Where does a potential make the triplet and singlet cross? 8 electrons in 6 orbitals of cyanic acid with its C–N bond stretched to 2.30 Å

Cyanic acid (CHNO, SMILES OC#N), with its C–N bond stretched from 1.14 to 2.30 Å. It lies in the xy plane. We keep 8 electrons in 6 atom-centred combinations of RHF/def2-SVP orbitals, and freeze the other 14. They are 1 = s(N), 2 = s(C), 3 = pz(N), 4 = p(C), 5 = p(N), 6 = p′(N).
H = Σ h_pq E_pq + ½ Σ (pq|rs) (E_pq E_rs − δ_qr E_ps), where E_pq = a†_p↑ a_q↑ + a†_p↓ a_q↓. It is defined by these rounded integrals, in millihartree, with h_pq = h_qp and (pq|rs) = (qp|rs) = (rs|pq). Any others are small, and are set to zero.
h11 = −4091, h22 = −2973, h33 = −3578, h44 = −2439, h55 = −3539, h66 = −3753, h12 = −49, h14 = −5, h15 = −17, h16 = 151, h24 = −24, h25 = 2, h26 = 22, h45 = 18, h46 = 2, h56 = 9
(11|11) = 677, (11|22) = 261, (11|33) = 644, (11|44) = 222, (11|55) = 635, (11|66) = 682, (22|22) = 650, (22|33) = 259, (22|44) = 555, (22|55) = 259, (22|66) = 278, (33|33) = 660, (33|44) = 222, (33|55) = 587, (33|66) = 630, (44|44) = 572, (44|55) = 226, (44|66) = 233, (55|55) = 643, (55|66) = 621, (66|66) = 745
(13|13) = 132, (15|15) = 129, (16|16) = 138, (24|24) = 101, (26|26) = 3, (35|35) = 32, (36|36) = 35, (45|45) = 3, (56|56) = 35
(11|12) = 4, (11|24) = 3, (11|26) = 17, (11|45) = −9, (22|12) = −10, (22|15) = 3, (22|16) = −48, (22|45) = −12, (33|12) = 3, (33|16) = −7, (33|24) = 3, (33|26) = 15, (33|45) = −8, (44|12) = −11, (44|15) = 3, (44|16) = −35, (44|24) = 6, (44|45) = −16, (55|12) = 3, (55|15) = 4, (55|16) = −8, (55|24) = 4, (55|26) = 15, (55|45) = −9, (66|12) = 5, (66|16) = −13, (66|24) = 3, (66|26) = 19, (66|45) = −9
(12|16) = 5, (13|36) = −5, (14|15) = −3, (14|24) = −4, (15|24) = 10, (15|46) = −3, (15|56) = −5, (16|26) = 6, (24|56) = −5

Add a potential v n3 to H, with v going from 0 to −100, and let H′ = H − 100 n3. For which v is the triplet lower, and for which the singlet? The aim is to cover most of that range with bounds at its two ends alone. Only the symmetries named below are compared. The answer is for this Hamiltonian, not the real molecule. The exact low levels and their states were computed first, by diagonalization. No proof relies on them, but they were used to pose the problem, and help to choose the symmetry, where to start, which bounds to try or keep and when to stop. A ket such as |22uduu⟩ is the normalized, spin-adapted configuration with those occupations n1, n2, …, where u and d are single electrons that raise and lower the running spin by ½ (Condon–Shortley phases, creators in orbital order). Numbers are shown rounded, so 0.00 need not be exactly zero, and bounds are rounded outwards. Any number whose inputs aren't all shown comes from unrounded values, and a list of the lowest or largest may stop within a tie.

Setting up
³E₁ ≤ ³E₂ ≤ … are the levels of H on the 105 triplet configurations of 8 electrons.
Measure energies from ⟨22uduu|H|22uduu⟩ = −16052. The mean field of |22uduu⟩, F_pq = h_pq + Σ_r n_r [(pq|rr) − ½(pr|rq)], has F11 = −908.5, F22 = −502, F33 = −168.5, F44 = −20.5, F55 = −159.5, F66 = −152.5, F12 = −56, F26 = 90.5, F45 = −50.5 and F56 = 9, with the rest at most 6 in size.
The lowest diagonal energies:
  |22uduu⟩ at 0
  ⟨22uudu|H|22uudu⟩ = (35|35) − ⅓(36|36) + (45|45) + ⅔(56|56) = 32 − ⅓·35 + 3 + ⅔·35 = 46.7
  |22uuud⟩ at 58, |222u0u⟩ at 89, |222uu0⟩ at 90
Every term of H conserves the parity of n3. ¹E₁ ≤ ¹E₂ ≤ … are the levels of H on the 65 singlet configurations of 8 electrons with n3 even.
The lowest diagonal energies:
  ⟨222u0d|H|222u0d⟩ = F33 − F55 + ½(33|33) + ½(55|55) − (33|55) + ½(35|35) + ½(56|56) = −168.5 + 159.5 + ½·660 + ½·643 − 587 + ½·32 + ½·35 = 89 (p(N) → pz(N))
  |222ud0⟩ at 96, |220u2d⟩ at 107
³E′₁ ≤ ³E′₂ ≤ … are the levels of H′ on the 105 triplet configurations of 8 electrons. In the working for a level of H′, every H and integral refers to H′. The mean field of |222uu0⟩ in H′ has F11 = −943.5, F22 = −519.5, F33 = −551, F44 = −31.5, F55 = −192, F66 = 87.5, F12 = −55, F26 = 96, F45 = −49.5 and F56 = 9, with the rest at most 6 in size.
The lowest diagonal energies:
  ⟨222u0u|H′|222u0u⟩ = −110 + F66 − F55 + ½(55|55) − (55|66) + ½(45|45) + ½(56|56) = −110 + 87.5 + 192 + ½·643 − 621 + ½·3 + ½·35 = −111 (p(N) → p′(N))
  |222uu0⟩ at −110, |22uduu⟩ at −100, |22uudu⟩ at −53
Every term of H′ conserves the parity of n3. ¹E′₁ ≤ ¹E′₂ ≤ … are the levels of H′ on the 65 singlet configurations of 8 electrons with n3 even.
The lowest diagonal energies:
  ⟨222u0d|H′|222u0d⟩ = −110 + F66 − F55 + ½(55|55) − (55|66) + ½(45|45) + ½(56|56) = −110 + 87.5 + 192 + ½·643 − 621 + ½·3 + ½·35 = −111
  |222ud0⟩ at −104, |220u2d⟩ at 107, |222020⟩ at 114, |2220ud⟩ at 116

Second-order estimates
A configuration with coupling r that lies Δ higher should lower a state by the gain √(Δ²/4 + r²) − Δ/2 ≈ r²/Δ. Summed gains steer the work but prove nothing:
  ³E₁ from |22uduu⟩: 0 − 19 for |22uudu⟩ (r = 35, Δ = 47) − 13 for |2uudu2⟩ (r = 87, Δ = 554) − 25 for the rest = −57
  ¹E₁ from |222ud0⟩: 96 − 45 for |2u2udd⟩ (r = 118, Δ = 264) − 22 for |220ud2⟩ (r = 35, Δ = 32) − 69 for the rest = −40
  ³E′₁ from |222uu0⟩: −110 − 35.4 for |2u2uud⟩ (r = 110.9, Δ = 312) − 18 for |022uu2⟩ (r = 138, Δ = 1032) − 30.2 for the rest = −194
  ¹E′₁ from |222ud0⟩: −104 − 45 for |2u2udd⟩ (r = 118, Δ = 264) − 18 for |022ud2⟩ (r = 138, Δ = 1032) − 56 for the rest = −223

So try to prove ¹E₁ − ³E₁ > 0, which takes a lower bound on ¹E₁ and an upper bound on ³E₁.

A trial state for ³E₁
Let ψ be the normalized lowest state in a trial space of selected configurations, with the mean μ (an upper bound), the residual r = (H − μ)ψ and the variance σ² = |r|². Select |22uduu⟩. Then μ = 0.0 and σ² = 14800. Each addition cancels its share of σ², but brings new residuals.
Candidates to add:
  |22u20u⟩ (p(N) → p(C)): r = 38, Δ = 522, gain 2.8, share 10%
  |22uuud⟩: r = 29, Δ = 58, gain 12, share 6%
  |22uudu⟩: r = 35, Δ = 47, gain 19, share 8%
  |22u02u⟩: r = 33, Δ = 244, gain 4.4, share 7%
  |2uudu2⟩ (s(C) → p′(N)): r = 87, Δ = 554, gain 13, share 51%
  |2uduu2⟩: r = −50, Δ = 461.5, gain 5.4, share 17%
This step's goal is to bring the upper bound on ³E₁ below −50.9. Steps of fewer configurations were tried first, but the best of each size falls short of that. Add all but |22u20u⟩ and |2uduu2⟩, the best four of these for μ. Then μ = −55.76 and σ² = 6270. Choosing by gain gives μ = −46.8, σ² = 7360. Choosing by share gives μ = −41.9, σ² = 7080.

A lower bound on ¹E₁
The bootstrap bounds an operator from below by writing it, at fixed electron number and spin, as a constant plus spin-summed squares |O|² = O†O of combinations of aa, a†a† or a†a (the P, Q and G conditions). Its certificates are checked exactly but not printed. The bootstrap of H itself gives ¹E₁ ≥ −17.1. Below, T†_pq creates a normalized triplet pair, with three components. In |222ud0⟩ the squares add up to 113.1, with 41 from densities, 8 from spin densities, 58 from hole pairs and the rest from electron pairs. That includes 37 from 165|(n4 − 1) + 0.6(n2 − 2) − 0.5n6 − 0.4(n3 − 2) + 0.2E_54 + 0.3 + …|² and 31 from 115|T†_24 + 0.4T†_46 − 0.4T†_25 + …|².

Hence ¹E₁ − ³E₁ ≥ −17.1 + 55.7 = 38.6, which is above 0.

So try to prove ³E′₁ − ¹E′₁ > 0, which takes a lower bound on ³E′₁ and an upper bound on ¹E′₁.

A trial state for ¹E′₁
Select |222ud0⟩. Then μ = −104.0 and σ² = 49000.
Candidates to add:
  |222200⟩ (p(N) → p(C)): r = −75, Δ = 539, gain 10, share 11%
  |222u0d⟩: r = 9, Δ = −7, gain 13, share 0.2%
  |222020⟩ (p(C) → p(N)): r = −65, Δ = 218, gain 18, share 9%
  |220ud2⟩: r = 35, Δ = 232, gain 5.2, share 2.5%
  |2u2udd⟩ (s(C) → p′(N)): r = 118, Δ = 264, gain 45, share 28%
  |2u2dud⟩: r = −68, Δ = 530, gain 8.6, share 9%
  |022ud2⟩ (s(N)² → p′(N)²): r = 138, Δ = 1032, gain 18, share 39%
This step's goal is to bring the upper bound on ¹E′₁ below −212.6. Steps of up to six configurations were tried, but the best of each size falls short of that, so settle for a smaller one. Add all but |222u0d⟩ and |220ud2⟩, the best five of these for μ. Then μ = −191.2 and σ² = 10000. Choosing by gain gives μ = −186.0, σ² = 13100.
Candidates to add:
  |222u0d⟩: r = 0.91·9 + 0.31·2.4 + 0.11·2.8 − 0.10·1.4 = 9.1, Δ = 80, gain 1.0, share 0.8%
  |220ud2⟩: r = 0.91·35 − 0.114·132 = 16.8, Δ = 319, gain 0.88, share 3%
  |2u220d⟩: r = 0.306·61 + 0.11·115 + 0.91·5 + 0.10·35 = 39, Δ = 345, gain 4.4, share 15%
  |2u202d⟩: r = 0.197·157 + 0.31·53 + 0.10·30 = 50, Δ = 1256, gain 2.0, share 25%
  |202ud2⟩: r = −0.31·141 − 0.10·81 + 0.91·3 = −49, Δ = 1590, gain 1.5, share 24%
  |022022⟩: r = 0.20·138 + 0.11·69 = 35, Δ = 1381, gain 0.89, share 12%
This step's goal is to bring the upper bound on ¹E′₁ below −200.5. Steps of fewer configurations were tried first, but the best of each size falls short of that. Add all but |222u0d⟩ and |220ud2⟩, the best four of these for μ. Then μ = −200.797 and σ² = 3540. Choosing by gain gives μ = −200.6, σ² = 5110.

A lower bound on ³E′₁
The bootstrap of H′ itself gives ³E′₁ ≥ −204. Below, P†_pq creates a normalized singlet pair. In |222uu0⟩ the squares add up to 94, with 38 from densities, 2 from spin densities, 51 from hole pairs and the rest from electron pairs. That includes 28 from 116|(n4 − 1) + 0.7(n2 − 2) − 0.6n6 − 0.5(n5 − 1) − 0.2E_62 + 0.4 + …|² and 25 from 691|P†_11 + 0.2P†_33 + 0.2P†_66 + 0.2P†_55 + …|².

Now ³E′₁ − ¹E′₁ ≥ −204 + 200.7 = −3.3. To second order ³E′₁ ≈ −194 and ¹E′₁ ≈ −205.3, which are 10 and 5 from their bounds.

A lower bound on ³E′₄
The bootstrap with a penalty was tried first, without success. Bounds on ³E′₂, ³E′₃, ³E′₄ and ³E′₅ were sought with five model spaces from a greedy search, and the one below was picked for a wide gap, favouring fewer states to follow. Gershgorin's theorem, with positive weights w, comes from a square (w_g c_f ± w_f c_g)² in the amplitudes of each two coupled configurations. Outside a chosen model space, it puts H above the diagonal matrix G_f = H_ff − R_f/w_f, with R_f = Σ |H_fg| w_g over the others outside. If the model space has m configurations, then by min-max level m + 1 is at least the lowest row G_f.
Take |222uu0⟩, |22uduu⟩ and |222u0u⟩ as the model space. Equal weights give:
  |22uudu⟩: −53 − (94 to |2uuud2⟩ + 66 to |22u20u⟩ + 58 to |22u02u⟩ + 130 to 23 others) = −401
  |22uuud⟩: −42 − (81.6 to |2uduu2⟩ + 47 to |2uudu2⟩ + 33 to |2uuud2⟩ + 94.5 to 17 others) = −298
  |22uu20⟩: 1 − (138 to |02uu22⟩ + 111 to |2uuu2d⟩ + 68 to |2udu2u⟩ + 187 to 15 others) = −503
The other 99 rows are at least −337. So ³E′₄ ≥ −503. No weights can lift every row above a configuration's second-order energy, the lowest root of t = H_ff − Σ H_fg²/(H_gg − t), since each neighbour g needs w_g ≥ |H_fg| w_f/(H_gg − t). The lowest root, for |22uudu⟩, is t = −53 − 94²/(342 − t) − 58²/(144 − t) − 66²/(422 − t) − … = −103. The true limit for weights is −140 (computed), the lowest level outside the model space if every coupling is made negative. To reach a target t, start at w = 1 and keep raising each weight to the first whole number above R_f/(H_ff − t).
Take the target t = −145, which bisection finds to be the highest multiple of 5 that weights of up to 200 reach. 19 rows fall short, the worst needing 348/92 = 3.8 for |22uudu⟩, 257/103 = 2.5 for |22uuud⟩ and 504/146 = 3.45 for |22uu20⟩. The weights settle at 62 for |22uudu⟩; 53 for |22uu20⟩; 44 for |22uuud⟩; 32 for |22uu02⟩; 19 for |2uuu2d⟩ and |2uuud2⟩; 17 for |22u02u⟩; 2 to 15 for 53 more; 1 elsewhere. For example:
  |22uudu⟩: −53 − (94·19 to |2uuud2⟩ + 58·17 to |22u02u⟩ + 2862 to 24 others)/62 = −144
  |22uu20⟩: 1 − (111·19 to |2uuu2d⟩ + 138·11 to |02uu22⟩ + 4076 to 16 others)/53 = −144
So ³E′₄ ≥ −145.

Trial states for ³E′₁
The eigenvalues θ₁ ≤ θ₂ ≤ … of H in a trial space of selected configurations (Ritz values) bound the levels from above. Their unit vectors φ_k, with the largest coefficient positive, have residuals r_k = (H − θ_k)φ_k outside that space. Select |222uu0⟩, |22uduu⟩ and |222u0u⟩, and follow three states. Their matrix's lower triangle:
  |222uu0⟩: −110
  |22uduu⟩: 0, −100
  |222u0u⟩: 9, 0, −111
Then θ = (−119.5, −101.5, −100.0) and |r|² = (34300, 34900, 14800). Here φ₁ = 0.73|222u0u⟩ − 0.69|222uu0⟩; φ₂ = 0.73|222uu0⟩ + 0.69|222u0u⟩; φ₃ = 1.00|22uduu⟩. Lehmann's bound is Temple's for m states at once. If level m + 1 is at least β > θ_m, then levels 1 to m are at least the eigenvalues, in order, of the matrix L_kl = θ_k δ_kl − r_k·r_l/√((β − θ_k)(β − θ_l)). With β = −145, which isn't above θ₃, there's no bound yet.
Large residuals:
  |22u20u⟩: H_ff = 422, r₁ = 0, r₂ = 0, r₃ = 38
  |22uudu⟩: H_ff = −53, r₁ = 0, r₂ = 0, r₃ = 35
  |2u2uud⟩: H_ff = 202, r₁ = −76, r₂ = 0.73·111 = 81, r₃ = 0
  |2u2u02⟩: H_ff = 293, r₁ = 0.73·100 = 73, r₂ = 69, r₃ = 0
  |2uudu2⟩: H_ff = 454, r₁ = 0, r₂ = 0, r₃ = 87
  |2uduu2⟩: H_ff = 361.5, r₁ = 0, r₂ = 0, r₃ = −50
  |022u2u⟩: H_ff = 909, r₁ = 0.73·129 = 94, r₂ = 89, r₃ = 0
  |022uu2⟩: H_ff = 922, r₁ = −95, r₂ = 0.726·138 = 100, r₃ = 0
This step's goal is to lift the lower bound on ³E′₁ above −200.6. Steps of up to six configurations were tried, but the best of each size falls short of that. Add all but |2uduu2⟩ and |022uu2⟩, the best six of these for θ₃. Then θ = (−156.58, −138.4, −138.2) and |r|² = (13300, 9550, 18500).
Large residuals:
  |2220uu⟩: H_ff = 46, r₁ = −34, r₂ = 0, r₃ = −30
  |22uuud⟩: H_ff = −42, r₁ = 0, r₂ = 39, r₃ = 0
  |22u02u⟩: H_ff = 144, r₁ = 0, r₂ = 56, r₃ = 0
  |2u2udu⟩: H_ff = 179, r₁ = −30, r₂ = 0, r₃ = 36
  |2u2duu⟩: H_ff = 356, r₁ = −41, r₂ = 0, r₃ = 49
  |2uuud2⟩: H_ff = 342, r₁ = 0, r₂ = −46, r₃ = 0
  |2uduu2⟩: H_ff = 361.5, r₁ = 0, r₂ = −40, r₃ = 0
  |022uu2⟩: H_ff = 922, r₁ = −83, r₂ = 0, r₃ = 104
This step's goal is to lift the lower bound on ³E′₁ above −200.6. Steps of up to six configurations were tried, but the best of each size falls short of that. Add all but |2uuud2⟩ and |2uduu2⟩, the best six of these for the lower bound on ³E′₁. Then θ = (−179.4, −162.0, −155.6) and |r|² = (3520, 3370, 4150). With β = −145, L11 = −179.37 − 3520/34.4 = −282, L22 = −162.0 − 3370/17.0 = −360, L33 = −155.6 − 4150/10.6 = −547, L12 = 0, L13 = 68.3/√(34.4·10.6) = 3.6 and L23 = 0. Its eigenvalues give ³E′₁ ≥ −548, ³E′₂ ≥ −360 and ³E′₃ ≥ −282.
The largest |r| are 47 on |202uu2⟩, 37 on |2uuud2⟩ and 36 on |0u2u22⟩. Totals above each cut:
  above 20: six configurations, gain 1.7, 3.1, 2.5, share 75%, 60%, 74%
  above 10: 17 configurations, gain 3.2, 4.9, 3.9, share 93%, 94%, 88%
  above 5: 29 configurations, gain 3.5, 5.0, 4.7, share 98%, 97%, 98%
  above 2: 46 configurations, gain 3.6, 5.1, 4.7, share 99.7%, 99.4%, 99.91%
Here the gains are second-order estimates, and the shares are parts of |r|², for each state in turn. This step's goal is to lift the lower bound on ³E′₁ above −200.6. Of the cuts on |r| that were tried (30, 20, 10 and 5), take the highest that meets the goal. Add all above 10, and then any whose new residuals are above it, which takes the trial space from 15 to 34 configurations. Then θ = (−182.6, −168.7, −159.7) and |r|² = (240, 299, 544). With β = −145, L11 = −182.6 − 240/37.6 = −189.0, L22 = −168.7 − 299/23.7 = −181.3, L33 = −159.66 − 544/14.66 = −196.8, L12 = 0, L13 = 24.4/√(37.6·14.66) = 1.0 and L23 = 0. Its eigenvalues give ³E′₁ ≥ −197.0, ³E′₂ ≥ −188.9 and ³E′₃ ≥ −181.3.

Hence ³E′₁ − ¹E′₁ ≥ −197 + 200.7 = 3.7, which is above 0.

Between the ends
A lowest level is the least of many means that are linear in v, so it's concave, and lies above the chord between its lower bounds at the two ends. Each trial state's mean is a line above it. So each spin is lower as far as its line stays under the other's chord.

A lower bound on ³E₁
The bootstrap of H itself gives ³E₁ ≥ −74.8.

A lower bound on ¹E′₁
The bootstrap of H′ itself gives ¹E′₁ ≥ −215.

The lines and chords
The trial state for ³E₁ has ⟨n3⟩ ≥ 1, so its line runs from −55.7 to at most −55.7 − 100 = −155.7, while the singlet's chord runs from −17.1 to −215. They meet 38.6/(38.6 + 59.3) of the way along, so the triplet is lower from v = 0 to −39.4.
The trial state for ¹E′₁ has ⟨n3⟩ ≤ 2, so its line runs from −200.7 to at most −200.7 + 2·100 = −0.7, while the triplet's chord runs from −197 to −74.8. They meet 3.70/(3.70 + 74.1) of the way along, so the singlet is lower from v = −100 to −95.3.

Result
So they cross between v = −39.4 and −95.3, and nowhere else in the range. Diagonalization gives a crossing at v = −62.2 (computed). The bounds cover no more than half of the range, which misses the aim.